Exactly solvable pieces for the SU(3) Heisenberg model on the J₁–J₂ honeycomb lattice, J = (1, 1/2)

SU(3) spins, each with three colours, sit on the infinite J₁–J₂ honeycomb lattice. Its 2D cell has two sites (A1, A2), and A2(−1,0) is A2 shifted by (−1,0) cells. Each cell's nine bonds form two symmetry classes:
class 1, J₁ = 1: A1–A2, A1–A2(−1,0), A1–A2(0,−1) (first neighbours, making a connected net)
class 2, J₂ = 1/2: A1–A1(1,0), A1–A1(0,1), A1–A1(1,−1), A2–A2(1,0), A2–A2(0,1), A2–A2(1,−1) (second neighbours, making separate nets)
H = Σ J Pᵢⱼ counts each bond once, and Pᵢⱼ swaps two sites' colours. Bound the ground-state energy per site, e.

Decimal bounds are rounded outwards (lower ones down, upper ones up). Gaps and percentages come from the printed numbers.

Let pₖ be the mean of ⟨P⟩ over class k. The classes have 3/2 and 3 bonds per site, so e = (3/2)p₁ + (3/2)p₂. An operator inequality on a small piece, averaged over its symmetry copies, constrains p₁ and p₂ in any state. Minimizing e under such constraints gives a lower bound. A piece's sites are numbered as listed. The sum C of all swaps within a set equals Σ (column − row) over the boxes of its Young diagram, which has at most three rows, and subsets' diagrams combine by the Littlewood–Richardson rule. Diagrams are given by row lengths, in the order of the C terms.

Single bonds allow −1 ≤ p₁, p₂ ≤ 1, so e ≥ −3, with the optimum p = (−1, −1).

Stars.
(a) On the four-arm star {A1, A2, A1(1,0), A2(−1,0), A2(0,−1)}, P₁₂+P₁₃+P₁₄+P₁₅ = C(1…5) − C(2…5) has minimum −2, at [2,2,1] [2,2] (C = −2, 0) and [3,1,1] [3,1] (C = 0, 2), and next −1, at [4,1] [4] (C = 5, 6). Its bonds 1–2, 1–4, 1–5 (class 1) and 1–3 (class 2) give 3p₁ + p₂ ≥ −2, which the last optimum's −4 violates.
(b) On the nine-arm star {A1, A2, A1(1,0), A1(−1,0), A1(0,1), A1(0,−1), A2(−1,0), A2(0,−1), A1(1,−1), A1(−1,1)}, P₁₂+P₁₃+P₁₄+P₁₅+P₁₆+P₁₇+P₁₈+P₁₉+P₁,₁₀ = C(1…10) − C(2…10) has minimum −2, at [5,4,1] [5,4] (C = 10, 12), [6,3,1] [6,3] (C = 13, 15), [7,2,1] [7,2] (C = 18, 20) and others, and next −1. Its bonds 1–2, 1–7, 1–8 (class 1) and 1–3, 1–4, 1–5, 1–6, 1–9, 1–10 (class 2) give 3p₁ + 6p₂ ≥ −2, which the last optimum's −9 violates.
By (a) and (b), e = (3/10)(3p₁ + p₂) + (1/5)(3p₁ + 6p₂) ≥ −3/5 − 2/5 = −1, now at p = (−2/3, 0).

Simplices.
(c) On the tetrahedron {A1, A2, A1(1,0), A1(0,1)}, P₁₂+P₁₃+P₁₄+P₂₃+P₂₄+P₃₄ = C(1…4) has minimum −2, at [2,1,1], and next 0, at [2,2]. Its bonds 1–2, 2–3, 2–4 (class 1) and 1–3, 1–4, 3–4 (class 2) give 3p₁ + 3p₂ ≥ −2, which the last optimum's −2 just meets.
They gain nothing, as p = (−2/3, 0) still satisfies all 3 inequalities kept for these pieces. The others are 3p₂ ≥ −3, from equal weights on the triangle {A1, A1(1,0), A1(1,−1)}; and 2p₁ + p₂ ≥ −3, from equal weights on the triangle {A1, A2, A1(1,0)}.

Complete multipartite pieces.
(d) On the complete multipartite graph of 1 + 1 + 4 sites {A1, A2, A1(1,0), A1(0,1), A2(−1,0), A2(0,−1)}, P₁₂+P₁₃+P₁₄+P₁₅+P₁₆+P₂₃+P₂₄+P₂₅+P₂₆ = C(1…6) − C(3…6) has minimum −3, at [2³] [2,2] (C = −3, 0) and [4,1,1] [4] (C = 3, 6), and next −2, at [3,2,1] [3,1] (C = 0, 2). Its bonds 1–2, 1–5, 1–6, 2–3, 2–4 (class 1) and 1–3, 1–4, 2–5, 2–6 (class 2) give 5p₁ + 4p₂ ≥ −3, which the last optimum's −10/3 violates.
By (b) and (d), e = (1/12)(3p₁ + 6p₂) + (1/4)(5p₁ + 4p₂) ≥ −1/6 − 3/4 = −11/12, now at p = (−5/9, −1/18).

Pieces with weighted inner bonds.
(e) On the 6-site piece {A1, A2, A1(1,0), A1(0,1), A2(−1,0), A2(0,−1)}, 4P₁₂ + 2(P₁₃+P₁₄+P₁₅+P₁₆+P₂₃+P₂₄+P₂₅+P₂₆) + P₃₄+P₅₆ = 2C(1…6) − 2C(3…6) + C(5,6) + C(3,4) + 2C(1,2) has minimum −6, at [2³] [2,1,1] [1,1] [1,1] [1,1] (C = −3, −2, −1, −1, −1), [3,2,1] [3,1] [2] [1,1] [1,1] (C = 0, 2, 1, −1, −1), [4,1,1] [4] [2] [2] [1,1] (C = 3, 6, 1, 1, −1) and others, and next −4. Its five class-1 and six class-2 bonds, counted with their weights, give 12p₁ + 10p₂ ≥ −6, which the last optimum's −65/9 violates.
By (b) and (e), e = (1/14)(3p₁ + 6p₂) + (3/28)(12p₁ + 10p₂) ≥ −1/7 − 9/14 = −11/14, now at p = (−8/21, −1/7).

Trial states give upper bounds.
A group of n sites, antisymmetrized in n colours, has P = −1 inside. Between groups of n and m sites with s colours in common, ⟨P⟩ = s/(nm).
Colour {A1, A2(0,−1)} with 1,2, {A2, A1(1,0)} with 2,3 and {A1(0,1), A2(0,1)} with 1,3, and repeat by (1,1) and (1,−2). Then p₁ = (3 × (−1) + 6 × 1/4)/9 = −1/6 and p₂ = 1/4, so e ≤ 1/8 = 0.125.
Colour {A1, A2(−1,0), A2(0,−1)} with 1,2,3 and {A2, A1(1,0), A1(0,1)} with 1,2,3, and repeat by (1,1) and (1,−2). Then p₁ = (4 × (−1) + 5 × 1/3)/9 = −7/27 and p₂ = (2 × (−1) + 16 × 1/3)/18 = 5/27, so e ≤ −1/9 < −0.1111.
Random colours have e = 1, and the second state gains 10/9 on that.

Each row keeps the pieces above it, except in the last column. Gaps run from the exact fractions above to the −1/9 of the second state, relative to that gain.
pieces added | inequalities kept for these pieces (the strongest for each left side) | e ≥ | gap | e ≥ from these and single bonds
single bonds | 4 | −3.0000 | 260% | −3.0000
stars | 7 | −1.0000 | 80% | −1.0000
simplices | 3 | −1.0000 | 80% | −1.0000
complete multipartite pieces | 4 | −0.9167 | 73% | −1.0500
pieces with weighted inner bonds | 52 | −0.7858 | 61% | −0.8572
The last column also rests on:
  4p₂ ≥ −2, from equal weights on the square {A1, A1(1,0), A1(0,1), A1(1,−1)} (opposite corners first)
  5p₁ + 10p₂ ≥ −5, from weights 2 (1–2, 1–3, 1–4, 1–5, 2–3, 2–4, 2–5) and 1 (4–5) on the 5-site piece {A1, A1(1,0), A1(1,−1), A2, A1(0,1)}
  for simplices, e = (1/2)(3p₁ + 3p₂) ≥ −1
  for complete multipartite pieces, e = (3/40)(4p₂) + (3/10)(5p₁ + 4p₂) ≥ −3/20 − 9/10 = −21/20
  for pieces with weighted inner bonds, e = (3/70)(5p₁ + 10p₂) + (3/28)(12p₁ + 10p₂) ≥ −3/14 − 9/14 = −6/7
Of the inequalities kept in all rows together, 57 aren't printed above, as no bound in the table needs them.

So −0.7858 ≤ e ≤ −0.1111. The second state leaves slack 7/3 in (b) and 128/27 in (e). Multiplied by 1/14 and 3/28, that is 25% and 75% of the gap of 85/126. With e ≤ −1/9, single bonds and the lettered inequalities force −0.963 ≤ p₁ ≤ 0.519; −0.593 ≤ p₂ ≤ 0.889.

Varying J₂ alone also uses:
  6p₂ ≥ −2, from equal weights on the six-arm star {A1, A1(1,0), A1(−1,0), A1(0,1), A1(0,−1), A1(1,−1), A1(−1,1)}
  9p₁ − 3p₂ ≥ −6, from weights 3 (1–2, 1–3, 1–4) and −1 (2–3, 2–4, 3–4) on the tetrahedron {A1, A2, A2(−1,0), A2(0,−1)}
The bound is then a broken line:
J₂ | optimal p | e ≥
0 to 5/12 | (−13/21, 1/7) | −13/14 + (3/7)J₂
5/12 to 1 | (−8/21, −1/7) | −4/7 − (3/7)J₂
1 to 2 | (0, −1/3) | −J₂